The order of the low levels of LiH₆⁷⁺ (centred octahedron, R = 3 bohr)

Two electrons move in the continuum around fixed nuclei: H(1) and H(2) are the poles of a regular octahedron and H(3), H(4), H(5) and H(6) go round its equator, all at a distance R from Li at its centre, where R = 3. In atomic units Ĥ = h₁ + h₂ + 1/r₁₂, with h = −∇²/2 − 3/r_Li − 1/r_H(1) − 1/r_H(2) − 1/r_H(3) − 1/r_H(4) − 1/r_H(5) − 1/r_H(6). Energies omit the nuclear repulsion, 6·3/3 + 12·1/4.243 + 3·1/6 ≈ 9.328. The point group is Oh, with Li at (0, 0, 0) and H(1) at (0, 3.00, 0) and the others placed by symmetry. Levels are numbered 1¹A₁g, 2¹A₁g, … in each sector. How much of their order can be proved?

Bounds are rounded outwards (lower ones down, upper ones up). Gaps come from the printed numbers.

The states of h below −2.15 are counted by the eigenvalues above 1 of its Birman–Schwinger kernel. Expanding that in 1428 Sturmians, with a bound on the rest, shows that eigenvalue number 15 is at most 0.951, so there are only 14: 3×a₁g + 2×t₁u + eg + t₂g. Gaussian orbitals |i⟩ approximate those, and 2×t₁u + 2×a₁g + eg more allow for correlation. Bounds on their residuals prove h ≥ Σ eᵢ|i⟩⟨i| − 2.15(1 − P), where P projects on all 24. These are the main ones used below, with their radius about the centre of charge, their mean inverse distance from each kind of centre (which shows where they sit) and their e:

orbital | √⟨r²⟩ | ⟨1/r_Li⟩ | ⟨1/r_H(1)⟩ | e
1a₁g | 0.577 | 3.00 | 0.33 | −6.501
2a₁g | 2.11 | 0.75 | 0.34 | −3.134
1t₁u | 1.82 | 0.75 | 0.34 | −3.133
1eg | 2.82 | 0.40 | 0.39 | −2.610

Without repulsion a configuration has its bare energy, the sum of its e. A state with an electron outside P is only known to lie above −6.501 − 2.15 = −8.651, a ceiling on every bound from these orbitals. Bazley's projection restores part of the repulsion: by Cauchy–Schwarz, 1/r₁₂ is at least the operator that is (Q r₁₂ Q)⁻¹ on a set Q of configurations and 0 elsewhere, so that replacement lowers every level. Here Q holds all 576 products, and the true Ĥ in the same space gives upper bounds (29 s). Each gap is relative to the level's distance below the one-electron ion at −6.500.

level | leading configuration (uncertified) | its bare energy | lower | upper | gap
1¹A₁g | (1a₁g)² 96% | −6.501 − 6.501 = −13.002 | −11.437 | −11.266 | 3.6%
1³A₁g | 1a₁g 2a₁g 96% | −6.501 − 3.134 = −9.635 | −9.112 | −9.103 | 0.35%
2¹A₁g | 1a₁g 2a₁g 87% | −6.501 − 3.134 = −9.635 | −9.050 | −9.016 | 1.4%
1³T₁u | 1a₁g 1t₁u 91% | −6.501 − 3.133 = −9.634 | −9.040 | −9.024 | 0.63%
1¹T₁u | 1a₁g 1t₁u 86% | −6.501 − 3.133 = −9.634 | −9.009 | −8.984 | 1.0%
1³Eg | 1a₁g 1eg over 99% | −6.501 − 2.610 = −9.111 | −8.741 | −8.712 | 1.3%
1¹Eg | 1a₁g 1eg over 99% | −6.501 − 2.610 = −9.111 | −8.740 | −8.710 | 1.4%

The same calculation puts every other level at −8.651 or above, so exactly 2·1 + 1·2 + 2·3 + 1·6 + 1·9 = 25 states lie lower, counting each level's spin and spatial degeneracy. The proved order is 1¹A₁g < 1³A₁g < {2¹A₁g, 1³T₁u} < 1¹T₁u < {1³Eg, 1¹Eg}, with overlapping enclosures in braces.

Separate Temple–Lehmann bounds with correlated Gaussians, listed only where they beat Bazley's and at least halve the gap, narrow 1¹A₁g to [−11.280594, −11.279964] and 1³T₁u to [−9.03164, −9.02847].

Where one configuration makes up at least half of both a triplet and a singlet of the same symmetry, the best of these enclosures test Hund's rule. The means are those of the pure configuration in each spin:

configuration | levels | ⟨r₁₂⟩ | ⟨1/r₁₂⟩ | singlet − triplet | lower level
1a₁g 2a₁g | 1³A₁g, 2¹A₁g | 2.06, 2.02 | 0.567, 0.698 | [0.053, 0.096] | triplet
1a₁g 1t₁u | 1³T₁u, 1¹T₁u | 1.79, 1.71 | 0.674, 0.774 | [0.01947, 0.04764] | triplet
1a₁g 1eg | 1³Eg, 1¹Eg | 2.77, 2.76 | 0.400, 0.402 | [−0.028, 0.031] | undecided